Lehmann's bounds on two ¹Σ⁺ levels of two electrons on charges 5/2 and 5/4 at R = 2.5 bohr

Two electrons move in the continuum around fixed point charges: X(1) and X(2) are a distance R apart, where R = 2.5. In atomic units Ĥ = h₁ + h₂ + 1/r₁₂, with h = −∇²/2 − (5/2)/r_X(1) − (5/4)/r_X(2). Energies omit the Coulomb energy among the centres, (25/8)/2.5 = 1.25. The point group is C∞v, of whose rotations about the z axis only multiples of 45° are used to sort the states. In the sector ¹Σ⁺ (totally symmetric), the levels are E₀ ≤ E₁ ≤ …, with each multiplet counted once. Enclose the lowest few together.

Energy bounds are rounded outwards (lower ones and ρ down, upper ones up), and certified gaps are rounded up. The height above E₀ and its percentage come from the printed bounds.

The states of h below −0.358 are counted by the eigenvalues above 1 of its Birman–Schwinger kernel. Expanding that in 1300 Sturmians, with a bound on the rest, shows that eigenvalue number 30 is at most 0.978, so there are only 29: 9×σ + 6×π + 3×δ + φ. Gaussian orbitals |i⟩ approximate those, and 4×σ + 2×π more allow for correlation. Bounds on their residuals prove h ≥ Σ eᵢ|i⟩⟨i| − 0.358(1 − P), where P projects on all 37. These are the main ones used below, with their radius about the centre of charge, their mean inverse distance from each kind of centre (which shows where they sit) and their e:

orbital | √⟨r²⟩ | ⟨1/r_X(1)⟩ | ⟨1/r_X(2)⟩ | e
1σ | 1.07 | 2.50 | 0.40 | −3.630
2σ | 1.81 | 0.51 | 1.23 | −1.811
3σ | 2.72 | 0.66 | 0.28 | −1.119
4σ | 2.2 | 0.62 | 0.70 | −1.043
5σ | 3.8 | 0.31 | 0.42 | −0.760
6σ | 5.3 | 0.32 | 0.18 | −0.562
7σ | 5.0 | 0.28 | 0.32 | −0.528

Without repulsion a configuration has its bare energy, the sum of its e. A state with an electron outside P is only known to lie above −3.630 − 0.358 = −3.988, a ceiling on every bound from these orbitals. Bazley's projection restores part of the repulsion: by Cauchy–Schwarz, 1/r₁₂ is at least the operator that is (Q r₁₂ Q)⁻¹ on a set Q of configurations and 0 elsewhere, so that replacement lowers every level.

Alone in Q, a configuration is lifted by 1/⟨r₁₂⟩, which is less than its true ⟨1/r₁₂⟩, while the others stay at their bare energies. The lowest few are:

sector | configuration | bare | ⟨r₁₂⟩ | bare + 1/⟨r₁₂⟩ | ⟨1/r₁₂⟩
¹Σ⁺ | (1σ)² | −3.630 − 3.630 = −7.260 | 0.8779 | −6.12 | 1.56
¹Σ⁺ | 1σ 2σ | −3.630 − 1.811 = −5.441 | 2.380 | −5.02 | 0.517
¹Σ⁺ | 1σ 3σ | −3.630 − 1.119 = −4.749 | 2.195 | −4.29 | 0.638
¹Σ⁺ | 1σ 4σ | −3.630 − 1.043 = −4.673 | 2.359 | −4.25 | 0.617
¹Σ⁺ | 1σ 5σ | −3.630 − 0.760 = −4.390 | 4.051 | −4.14 | 0.304
¹Σ⁺ | 1σ 6σ | −3.630 − 0.562 = −4.192 | 4.592 | −3.97 | 0.309
¹Σ⁺ | 1σ 7σ | −3.630 − 0.528 = −4.158 | 4.933 | −3.96 | 0.281

That projection supplies a ρ ≤ Eₙ. Take the lowest n Ritz functions ψ of K correlated Gaussians, with upper bounds λ and residuals r = (Ĥ − λ)ψ. If their matrix of (Ĥ − x)(Ĥ − ρ) has k negative eigenvalues, then at least k levels lie between x and ρ, so Eₙ₋ₖ > x. That is Lehmann's bound. Even with half its kinetic energy, h is certified to stay above −7.3. So with T the electrons' kinetic energy and any s > 0, Ĥ + c ≥ (T + s)/2 for c = 14.6 + s/2. Dividing the product by Ĥ + c gives a weighted bound, in which (ρ + c)μ takes the place of ‖r‖² when x is near λ, for a certified μ ≥ 2⟨r|(T + s)⁻¹|r⟩. For comparison, "one by one" estimates the gap from applying that to single functions from the top down, each taking as its ρ the better of the result for the level above and Bazley's bound on it.

¹Σ⁺ has 13·14/2 (σ⊗σ) + 8·9/2 (π⊗π) + 3·4/2 (δ⊗δ) + 1·2/2 (φ⊗φ) = 134 configurations. With Q made from the lowest orbitals:

orbitals | size of Q | E₀ ≥ | E₁ ≥ | E₂ ≥
1 | 1 | −6.121 | −5.441 | −4.749
2 | 3 | −6.114 | −5.011 | −4.749
4 | 4 | −6.111 | −5.010 | −4.749
5 | 7 | −6.092 | −5.009 | −4.673
8 | 13 | −6.083 | −4.997 | −4.390
13 | 22 | −6.080 | −4.992 | −4.282
18 | 47 | −6.073 | −4.990 | −4.275
29 | 73 | −6.071 | −4.989 | −4.275
33 | 101 | −6.028 | −4.981 | −4.261
37 | 134 | −5.965 | −4.973 | −4.254

Take n = 2, ρ = −4.254, s = 5 and c = 17.1. In brackets is each Ritz value's gap to its weighted lower bound, with both rounded outwards:

K | λ₀ | λ₁ | seconds
8 | −5.804 (0.797) | −4.916 (1.135) | 0.3
16 | −5.848 (0.130) | −4.946 (0.411) | 0.6
32 | −5.855 (0.014) | −4.956 (0.064) | 1.1
64 | −5.8559 (0.0021) | −4.9583 (0.0056) | 3.0
128 | −5.85605 (0.00013) | −4.95851 (0.00048) | 9.3
256 | −5.856056 (0.000018) | −4.958520 (0.000056) | 33

At K = 256, the certified gaps compare with the estimates from the matrix's diagonal alone:

level | ‖r‖²/(ρ − λ) | unweighted gap | μ(ρ + c)/(ρ − λ) | weighted gap | one by one
E₀ | 0.195/1.602056 ≈ 0.12 | 0.13 | 2.07×10⁻⁶·12.846/1.602056 ≈ 1.7×10⁻⁵ | 0.000018 | 2.8×10⁻⁵
E₁ | 0.166/0.704520 ≈ 0.24 | 0.24 | 3.02×10⁻⁶·12.846/0.704520 ≈ 5.5×10⁻⁵ | 0.000056 | 5.5×10⁻⁵

level | leading configurations (uncertified) | best enclosure | height above E₀
E₀ | (1σ)² 94% | [−5.856074, −5.856056] | —
E₁ | 1σ 2σ 93% | [−4.958576, −4.958520] | [0.897480, 0.897554] (±0.0041%)